Anisotropic two-photon Rabi model: bounds on ⟨a†a⟩

A doublet (σz = ±1, σ₊ = σ₋† = |↑⟩⟨↓|) couples to an untruncated oscillator a. In units of a's quantum,
H = a†a + 1.5σz + 0.2(a²σ₊ + a†²σ₋) + 0.3(a†²σ₊ + a²σ₋).
Enclose ⟨a†a⟩ in the lowest of the states that H connects to |1,↓⟩ (one quantum).

Bounds are rounded outwards (lower ones down, upper ones up), and pivots are rounded down. Widths come from the printed numbers.

a²σ₊ annihilates |1,↓⟩, and a†²σ₊ and a†²σ₋ alternately generate |1,↓⟩, |3,↑⟩, |5,↓⟩, |7,↑⟩, |9,↓⟩, …. In this chain d(n) = ⟨n|H|n⟩ and β(n) = ⟨n−1|H|n⟩², counting sites from 0.
|4j+1,↓⟩: d(2j) = (4j+1) − 1.5 = 4j − 0.5, β(2j) = 0.04(4j+1)(4j).
|4j+3,↑⟩: d(2j+1) = (4j+3) + 1.5 = 4j + 4.5, β(2j+1) = 0.09(4j+3)(4j+2).
Thus d = −0.5, 4.5, 3.5, 8.5, 7.5, 12.5, 11.5, 16.5, … and β = 0, 0.54, 0.8, 3.78, 2.88, 9.9, 6.24, 18.9, ….

The lowest state is a trial state for H + εa†a, whose lowest level therefore obeys E(ε) ≤ E(0) + ε⟨a†a⟩. So E(0) is needed from above, and E(±ε) from below. The state ψ = (100, −15, 4, −1) has Σψ² = 10242 and Σdψ² = −5000 + 1012.5 + 56 + 8.5 = −3923, and the links subtract 2(1500√0.54 + 60√0.8 + 4√3.78) ≥ 2327.4, so ⟨H⟩ ≤ (−3923 − 2327.4)/10242 ≤ −0.6102. Its own value of a†a, (10000 + 675 + 80 + 7)/10242 ≈ 1.05, is no bound.

For ε = 0.05, d(2j) = 4.2j − 0.45 and d(2j+1) = 4.2j + 4.65. For any weight q > 0, a link can lower the energy by at most qψ(n)² + (β/q)ψ(n−1)², by a completed square. So H ≥ diag R, with R(n) = d(n) − q(n) − β(n+1)/q(n+1) and q(0) = 0. The weights q(2j) = 0.625(4j+1) and q(2j+1) = 0.625(4j+3) give, for n ≥ 1,
R(2j) = 4.2j − 0.45 − 0.625(4j+1) − 0.144(4j+2) = 1.124j − 1.363,
R(2j+1) = 4.2j + 4.65 − 0.625(4j+3) − 0.064(4j+4) = 1.444j + 2.519.
Beyond site 3, R(n) ≥ R(4) = 0.885 ≥ x = −0.5581, so there the pivots of H − x, eliminated inwards by p(n) = d(n) − x − β(n+1)/p(n+1), are at least q(n). From q(4) = 5.625, rounding down:
p(3): 9.4081 − 2.88/5.625 → 8.8961
p(2): 4.3081 − 3.78/8.8961 → 3.8831
p(1): 5.2081 − 0.8/3.8831 → 5.002
p(0): 0.1081 − 0.54/5.002 → 0.0001
All are positive, so E(0.05) ≥ −0.5581.

For ε = −0.05, d(2j) = 3.8j − 0.55 and d(2j+1) = 3.8j + 4.35. The same q gives R(2j) = 0.724j − 1.463 and R(2j+1) = 1.044j + 2.219. Beyond site 3, R(n) ≥ R(4) = −0.015 ≥ x = −0.6631, and from q(4) = 5.625:
p(3): 8.8131 − 2.88/5.625 → 8.3011
p(2): 3.9131 − 3.78/8.3011 → 3.4577
p(1): 5.0131 − 0.8/3.4577 → 4.7817
p(0): 0.1131 − 0.54/4.7817 → 0.0001
So E(−0.05) ≥ −0.6631.

Hence ⟨a†a⟩ ≥ (−0.5581 + 0.6102)/0.05 = 1.042 and ⟨a†a⟩ ≤ (−0.6102 + 0.6631)/0.05 = 1.058. With more digits in the energies, and ⟨a†a⟩ ≈ 1.05 as the scale:
last site kept | ε | lower | upper | width/⟨a†a⟩
1 | ±0.1 | 0.98 | 3.84 | 2.7
1 | ±0.01 | 0.49 | 1.60 | 1.1
1 | ±0.001 | −4.5 | 6.6 | 11
3 | ±0.1 | 1.0467 | 1.0532 | 0.0062
3 | ±0.01 | 1.0462 | 1.0532 | 0.0067
3 | ±0.001 | 1.017 | 1.082 | 0.062
7 | ±0.1 | 1.0470 | 1.0529 | 0.0056
7 | ±0.01 | 1.04940 | 1.04999 | 5.6e-4
7 | ±0.001 | 1.049662 | 1.049722 | 5.7e-5

The curvature −E″(0) ≈ 0.057 adds about 0.057|ε| to the width at small ε, while errors in the energies are divided by |ε|. From the row with last site 7 and ε = ±0.001, 1.049662 ≤ ⟨a†a⟩ ≤ 1.049722.